Choosing moments to bound the energy of the cation of heptazine in the Hubbard model

The neutral parent is C₆H₃N₇, with the SMILES C1=NC2=NC=NC3=NC=NC(=N1)N23. Its 13 heavy atoms, numbered in that order, have one π orbital each, and the 15 bonds are 1–2–…–12, 1–12, 3–13, 7–13 and 11–13. The Hamiltonian is H = −t Σ hᵢⱼ + Σ εᵢnᵢ + U Σ nᵢ↑nᵢ↓, where hᵢⱼ = Σσ (c†ᵢσ cⱼσ + h.c.) hops along a bond. Here t = 1 and U = 6, so energies are in units of t. The site energy εᵢ is −0.5 on nitrogens 2, 4, 6, 8, 10 and 12, −4.5 on nitrogen 13, and 0 elsewhere.

E₀ is the lowest energy of this finite lattice model with 13 π electrons. Which of 12 families of constraints raise a lower bound on it most cheaply?

Bounds are rounded outwards (lower ones down, upper ones up), and in the table of candidates, shares between 1.5% and 2% are rounded down. Unless stated otherwise, gaps and percentages come from the printed numbers.

The Hückel levels are −5.142, −2.071, −2 (twice), −1.281 (twice), −0.500, 0.294, 0.781 (twice), 1.500 (twice) and 1.919, so 13 free electrons leave an open shell, with one in the orbital at −0.500, at a total of −28.05. With the interaction, the best determinant found gives E₀ ≤ −12.861, and a matrix-product state of bond dimension 200 gives E₀ ≤ −14.298. Their difference, 1.437, serves as the correlation energy.

A ground state chosen with total Sᶻ = ½ makes the matrix ⟨A†B⟩ positive semidefinite for A, B in any list of operators, and has ⟨A†(Σnᵢ − 13)⟩ = ⟨A†(Sᶻ − ½)⟩ = 0, so the least ⟨H⟩ under these conditions is a lower bound. The first list has 1, cᵢσ, nᵢ, nᵢ↑nᵢ↓, cᵢ↑cᵢ↓, the spins Sᵢ and their adjoints. Averaging over the six permutations of the atoms that preserve H leaves 218 unknown moments, and the bound is −25.328. No state has the optimal moments found. They make atom 1 empty, single and double with probabilities p₀ = 0.000, p₁ = 1.000 and p₂ = 0.000, for which Cauchy–Schwarz limits √(⟨h₁₂⟩² + ⟨h₁,₁₂⟩²) to √(8p₁)(√p₀ + √p₂) = 0.00, yet they have √(1.341² + 1.341²) = 1.90.

At atom 3 the equations of motion are
  [c₃↑, H] = −c₂↑ − c₄↑ − c₁₃↑ + 6n₃↓c₃↑,
  [n₃↓c₃↑, H] = 6n₃↓c₃↑ − (n₃↓c₂↑ − S⁻₃c₂↓ + c†₂↓c₃↑c₃↓) − (n₃↓c₄↑ − S⁻₃c₄↓ + c†₄↓c₃↑c₃↓) − (n₃↓c₁₃↑ − S⁻₃c₁₃↓ + c†₁₃↓c₃↑c₃↓).
They suggest some of these 12 candidates, each taken together with adjoints, spin-rotated images and i ↔ j:
- Hubbard operators: nᵢ↓cᵢ↑ on the 13 atoms
- spin-flip hops: c†ᵢ↑cⱼ↓ on the 15 bonds
- singlet pairs: cᵢ↑cⱼ↓ − cᵢ↓cⱼ↑ on the 15 bonds
- spin-dressed electrons: Sᶻᵢcⱼ↑ + S⁻ᵢcⱼ↓ on the 15 bonds
- charge-dressed electrons: nᵢcⱼ↑ on the 15 bonds
- pair-dressed holes: c†ⱼ↓cᵢ↑cᵢ↓ on the 15 bonds
- electron triples: cᵢ↑cᵢ↓cⱼ↑ on the 15 bonds
- spin twists: Sᵢ×Sⱼ on the 15 bonds
- distant spin dressings: Sᶻᵢcₖ↑ + S⁻ᵢcₖ↓ on the 21 pairs i, k two bonds apart
- distant hops: c†ᵢσ cₖσ′ on the 21 pairs i, k two bonds apart
- two-site density matrices: ρ ⪰ 0 on the 15 bonds
- three-site density matrices: ρ ⪰ 0 on the 21 connected triples

Each round tries every candidate left. The table gives the share of the remaining gap that it closes, and in brackets the moments that it adds. Of those that close at least 2% and a third of the round's largest share, the best per added moment is kept. A row ends when its family is kept. We stop after six rounds. Figures for sets whose bounds aren't printed use unrounded values.

candidate | round 1 | round 2 | round 3 | round 4 | round 5 | round 6
Hubbard operators | 86% (92) | 76% (74)
spin-flip hops | 0.3% (266) | 26% (254) | 0.1% (254) | 6% (240) | 3% (338) | 0.5% (281)
singlet pairs | 56% (55) | 37% (49) | 0% (49) | 0% (49) | 0% (49) | 1% (37)
spin-dressed electrons | 0% (289) | 39% (271) | 49% (383)
charge-dressed electrons | 65% (280) | 41% (262) | 14% (374) | 7% (609) | 7% (609) | 9% (512)
pair-dressed holes | 52% (267) | 25% (255) | 6% (367) | 5% (609) | 5% (609) | 12% (512)
electron triples | 0% (190) | 13% (178) | 0% (178) | 0.1% (168) | 0.1% (168) | 1% (120)
spin twists | 0% (75) | 25% (75) | 0.1% (75) | 11% (70)
distant spin dressings | 0% (478) | 21% (478) | 23% (598) | 33% (993) | 25% (986) | 22% (944)
distant hops | 1.5% (718) | 16% (718) | 0% (704) | 13% (662) | 3% (855) | <0.1% (826)
two-site density matrices | 41% (18)
three-site density matrices | 79% (660) | 64% (642) | 22% (618) | 24% (523) | 15% (506)

round | added | moments | largest block | seconds for the kept set | E₀ ≥ | gap/correlation energy
1 | two-site density matrices | 236 | 23 | 0.3 | −20.780 | 451%
2 | Hubbard operators | 310 | 23 | 0.4 | −15.835 | 107%
3 | spin-dressed electrons | 693 | 32 | 1.8 | −15.081 | 54%
4 | spin twists | 763 | 32 | 2.1 | −14.995 | 49%
5 | three-site density matrices | 1269 | 32 | 5.6 | −14.891 | 41%
6 | pair-dressed holes | 1781 | 48 | 11 | −14.820 | 36%

The spin-dressed electrons work together with the two-site density matrices: they raise the bound by under 0.001 in round 1, but by 2.503 in round 2. Once the Hubbard operators are in, the gain from three-site density matrices falls from 4.155 to 0.341. Leaving one family out of the final set multiplies its gap by 1.00 (two-site density matrices), 2.2 (Hubbard operators), 1.76 (spin-dressed electrons), 1.00 (spin twists), 1.27 (three-site density matrices) and 1.14 (pair-dressed holes).

Here are some uncertified moments of the optima found, beside the symmetry-averaged trial state's. Some spin correlations are left out.

moment | round 1 | round 2 | round 6 | trial state
⟨n₁⟩ | 0.997 | 0.964 | 0.962 | 0.963
⟨n₂⟩ | 1.000 | 0.997 | 0.999 | 1.000
⟨n₃⟩ | 0.963 | 0.901 | 0.908 | 0.905
⟨n₁₃⟩ | 1.119 | 1.424 | 1.395 | 1.395
⟨n₁↑n₁↓⟩ | 0.060 | 0.049 | 0.052 | 0.053
⟨n₂↑n₂↓⟩ | 0.061 | 0.059 | 0.067 | 0.066
⟨n₃↑n₃↓⟩ | 0.042 | 0.052 | 0.059 | 0.059
⟨n₁₃↑n₁₃↓⟩ | 0.130 | 0.435 | 0.409 | 0.413
⟨h₁₂⟩ | 1.264 | 0.909 | 0.876 | 0.847
⟨h₂₃⟩ | 1.161 | 0.829 | 0.786 | 0.738
⟨h₃,₁₃⟩ | 1.000 | 0.845 | 0.817 | 0.797
⟨S₁·S₂⟩ | – | – | −0.392 | −0.385
⟨S₂·S₃⟩ | – | – | −0.296 | −0.273
⟨S₃·S₁₃⟩ | – | – | −0.190 | −0.183

With the multipliers checked in interval arithmetic, the families kept give −14.820 ≤ E₀ ≤ −14.298.